Dicke model of 10 qubits with a diamagnetic term and a direct dipole coupling

N = 10 qubits with Pauli matrices X, Y, Z couple to an untruncated mode through q = a + a† and y = ΣXᵢ/√N. In units of a's quantum,
H = a†a + 0.5ΣZᵢ + 0.25q² + 0.5qy + 0.1y².
Enclose the ground energy E over all spin sectors, and ⟨q²⟩.

Bounds and percentage ranges are rounded outwards (lower ends down, upper ends up), and product states' energies are rounded up. Gaps and percentage errors come from the printed numbers.

With |A|² = A†A, a†a = |a − a†|²/4 + q²/4 − 1/2, so the commuting coordinates x = (q, y) have the potential xᵀKx/4, with K = [2, 1; 1, 0.4]. The qubits' splitting is Δ = 1. If their total spin were an oscillator (Holstein–Primakoff), the squared frequencies would be the eigenvalues of diag(1, 1)(K + diag(0, 1)), so z² − 3.4z + 1.8 = 0 and z ≈ 0.656, 2.74. The unrounded roots estimate E as (Σ√z − 2)/2 − 5 ≈ −4.7667845. A product state with ⟨X⟩ = 0, and each mode in its best Gaussian state, gives E ≤ −4.69289. Ritz's method on 891 permutation-symmetric states about it gives E ≤ −4.76687, a gain of C ≈ 0.0740.

From below, subtract |A|²/4 for one operator A on each mode and each qubit, as if the ground state were a Gaussian in x.
For a: A = (a − a†) + 1.354q + 0.408y. Its commutator leaves (1.354 − 1)/2 = 0.177.
For a qubit: A = −icY + 0.992(X − y/√10) + (0.404q + 1.102y)/√10. Its own X has the weight 0.992 + (1.102 − 0.992)/10 = 1.003, so c = 1/1.003 ≈ 0.997009 makes the commutator supply 0.5Z. In the sum over the group, Σ(X − y/√N)² = N − y² and its cross terms cancel, so the group costs 10(c² + 0.992²)/4 ≤ 4.94523.
Let W's rows be the linear forms in x that end each A. What is left of K is
K + diag(0, 0.992²) − WᵀW = [0.003468, 0.00236; 0.00236, 0.003196].
That is positive semidefinite, with the nonzero pivots 0.0035, 0.0016, so E ≥ 0.177 − 4.94523 = −4.76823.

With more digits, and with parts of W left out:
restriction | lower bound | gap/C | time
no x in the mode's A (adiabatic) | −5.408 | 8.7 | 20 ms
W diagonal | −5.172 | 5.5 | 20 ms
no q in the qubits' A | −4.819 | 0.70 | 20 ms
no y in the mode's A | −4.844 | 1.0 | 10 ms
no restriction | −4.76706 | 0.0026 | 10 ms
The oscillator estimate is too high by 0.11% to 0.38% of C.

Re-optimized squares give H + 0.01q² ≥ −4.75883 and H − 0.01q² ≥ −4.77542. Subtracting E ≤ −4.76687 and dividing shows 0.804 ≤ ⟨q²⟩ ≤ 0.855 in the ground state, where a's vacuum has 1.

With one thing changed, and C taken afresh in each row:
change | product state's ⟨X⟩ | its energy | oscillator estimate | E | gap/C
mode–qubit couplings × 0.25 | 0 | −4.692893 | −4.704906 | [−4.704369, −4.704357] | 0.0010
× 0.5 | 0 | −4.692893 | −4.716086 | [−4.715737, −4.715713] | 0.0011
× 0.75 | 0 | −4.692893 | −4.735914 | [−4.735861, −4.735799] | 0.0014
× 1.5 | 0 | −4.6928 | −4.8951 | [−4.8919, −4.8883] | 0.018
× 2 | 0.793 | −5.317 | unstable | [−5.588, −5.447] | 1.1
each N × 4 | 0 | −19.692893 | −19.766785 | [−19.766854, −19.766806] | 6.5e-4
each N × 20 | 0 | −99.692893 | −99.766785 | [−99.766801, −99.766789] | 1.6e-4